Testing a bound from the variance for a linear rotor in an axial field

(a) A linear rotor has H = L² + V with V = −(1/2) cos²θ, in units of its rotational constant. E₀ is its lowest energy with L_z = 1. Writing ψ = f(θ) sin θ e^(iϕ) turns H into −∇² + V on f, where ∇²f = f″ + 3f′ cot θ, with weight sin³θ, and V gains the constant 2. With c = cos θ ∈ [−1, 1] and the constant 2 included, V = 2 − c²/2. The state f = 1 − c²/2 has mean energy η and variance σ². Let C = η − σ²/10, which is Temple's formula with the free problem's first spacing among states even in c. Prove or refute the claim E₀ ≥ C.
(b) As in (a), with V = −2 cos²θ (which becomes 2 − 2c²).

Bounds are rounded outwards (lower ones down, upper ones up), energy variances are rounded up, and in the proof C is rounded towards E₀. Gaps and percentages come from the rounded numbers as printed.

(a) For f = 1 − c²/2, (H − 2)f = c⁴/4 − 11c²/2 + 1. Averaging over the normalized measure, ⟨cⁿ⁺²⟩/⟨cⁿ⟩ = (n + 1)/(n + 5) and odd moments vanish, so ⟨c²⟩ = 1/5, ⟨c⁴⟩ = 3/35, ⟨c⁶⟩ = 1/21 and ⟨c⁸⟩ = 1/33. Then
  ‖f‖² = ⟨c⁴/4 − c² + 1⟩ = 3/140 − 1/5 + 1 = 23/28
  (f, (H − 2)f) = ⟨−c⁶/8 + 3c⁴ − 6c² + 1⟩ = −1/168 + 9/35 − 6/5 + 1 = 43/840
  ‖(H − 2)f‖² = ⟨c⁸/16 − 11c⁶/4 + 123c⁴/4 − 11c² + 1⟩ = 1/528 − 11/84 + 369/140 − 11/5 + 1 = 8049/6160
so η = 2 + (43/840)/(23/28) = 1423/690 and σ² = (8049/6160)/(23/28) − (43/690)² < 1.59. Exactly, σ² = 2077594/1309275, so C = 1423/690 − (2077594/1309275)/10 > 1.90363. Temple's inequality would need a proof that the rest of the spectrum among states even in c lies above 1423/690 + 10 = 8323/690.

Take f = 1 + c²/10, so that f′ = −(c/5) sin θ. Averaging over the normalized measure, ⟨cⁿ⁺²⟩/⟨cⁿ⟩ = (n + 1)/(n + 5) and odd moments vanish, so ⟨c²⟩ = 1/5, ⟨c⁴⟩ = 3/35 and ⟨c⁶⟩ = 1/21. Then
  norm = ⟨c⁴/100 + c²/5 + 1⟩ = 3/3500 + 1/25 + 1 = 3643/3500
  kinetic = ⟨−c⁴/25 + c²/25⟩ = −3/875 + 1/125 = 4/875
  potential = ⟨−c⁶/200 − 2c⁴/25 − c²/10 + 2⟩ = −1/4200 − 6/875 − 1/50 + 2 = 41431/21000
and E₀ ≤ (4/875 + 41431/21000)/(3643/3500) = 41527/21858 < 1.89986. That is less than C, so the claim is false.

A valid lower bound. For real W(θ), integrating ‖f′ + Wf‖² by parts gives H = A†A + U, with A = d/dθ + W and U = V + div W − W², where div W = W′ + 3W cot θ. As A†A ≥ 0, E₀ ≥ inf U, and a number lies under U if the difference can be written with no negative term. With W = ac sin θ, U = a²c⁴ + (−a² + 5a − 1/2)c² + 2 − a, and inf U is largest near a = 0.101. For W = (c/10) sin θ,
  div W = c²/2 − 1/10 and W² = c²/100 − c⁴/100
  U = c⁴/100 − c²/100 + 19/10
  U − 759/400 = c⁴/100 − c²/100 + 1/400 = (1/100)(c² − 1/2)² ≥ 0
so E₀ ≥ 759/400 = 1.8975.

So 1.89750 ≤ E₀ ≤ 1.89986, a gap of 0.098% of the height above the bottom of the well (2.40). Numerically (uncertified) E₀ ≈ 1.898842. On the same scale the lower bound misses it by 0.056%, and the upper by 0.042%. C ≈ 1.903636 lies above the numerical E₀ by 0.20% of that scale. The next level among states even in c is near 11.8, against η ≈ 2.06.

(b) For f = 1 − c²/2, (H − 2)f = c⁴ − 7c² + 1. Averaging over the normalized measure, ⟨cⁿ⁺²⟩/⟨cⁿ⟩ = (n + 1)/(n + 5) and odd moments vanish, so ⟨c²⟩ = 1/5, ⟨c⁴⟩ = 3/35, ⟨c⁶⟩ = 1/21 and ⟨c⁸⟩ = 1/33. Then
  ‖f‖² = ⟨c⁴/4 − c² + 1⟩ = 3/140 − 1/5 + 1 = 23/28
  (f, (H − 2)f) = ⟨−c⁶/2 + 9c⁴/2 − 15c²/2 + 1⟩ = −1/42 + 27/70 − 3/2 + 1 = −29/210
  ‖(H − 2)f‖² = ⟨c⁸ − 14c⁶ + 51c⁴ − 14c² + 1⟩ = 1/33 − 2/3 + 153/35 − 14/5 + 1 = 149/77
so η = 2 + (−29/210)/(23/28) = 632/345 and σ² = (149/77)/(23/28) − (58/345)² < 2.33. Exactly, σ² = 3047296/1309275, so C = 632/345 − (3047296/1309275)/10 > 1.59913. Temple's inequality would need a proof that the rest of the spectrum among states even in c lies above 632/345 + 10 = 4082/345.

Take f = 1 + c²/4, so that f′ = −(c/2) sin θ. Averaging over the normalized measure, ⟨cⁿ⁺²⟩/⟨cⁿ⟩ = (n + 1)/(n + 5) and odd moments vanish, so ⟨c²⟩ = 1/5, ⟨c⁴⟩ = 3/35 and ⟨c⁶⟩ = 1/21. Then
  norm = ⟨c⁴/16 + c²/2 + 1⟩ = 3/560 + 1/10 + 1 = 619/560
  kinetic = ⟨−c⁴/4 + c²/4⟩ = −3/140 + 1/20 = 1/35
  potential = ⟨−c⁶/8 − 7c⁴/8 − c² + 2⟩ = −1/168 − 3/40 − 1/5 + 2 = 361/210
and E₀ ≤ (1/35 + 361/210)/(619/560) = 2936/1857 < 1.58105. That is less than C, so the claim is false.

A valid lower bound. With W = (bc³ + ac) sin θ, U = b²c⁸ + (2ab − b²)c⁶ + (a² − 2ab + 7b)c⁴ + (−a² + 5a − 3b − 2)c² + 2 − a, and inf U is largest near a = 0.419 and b = −0.0242. For W = (21c/50 − c³/40) sin θ,
  div W = −7c⁴/40 + 87c²/40 − 21/50 and W² = −c⁸/1600 + 173c⁶/8000 − 987c⁴/5000 + 441c²/2500
  U = c⁸/1600 − 173c⁶/8000 + 14c⁴/625 − 7c²/5000 + 79/50
  U − 3159/2000 = (49/50000)(c² − 5/7)² + c⁴(1 − c²)(21/1000 − c²/1600) + 21c⁴/50000 ≥ 0
so E₀ ≥ 3159/2000 = 1.5795.

So 1.57950 ≤ E₀ ≤ 1.58105, a gap of 0.043% of the height above the bottom of the well (3.58). Numerically (uncertified) E₀ ≈ 1.580706. On the same scale the lower bound misses it by 0.034%, and the upper by 0.0096%. C ≈ 1.599137 lies above the numerical E₀ by 0.51% of that scale. The next level among states even in c is near 11.1, against η ≈ 1.83.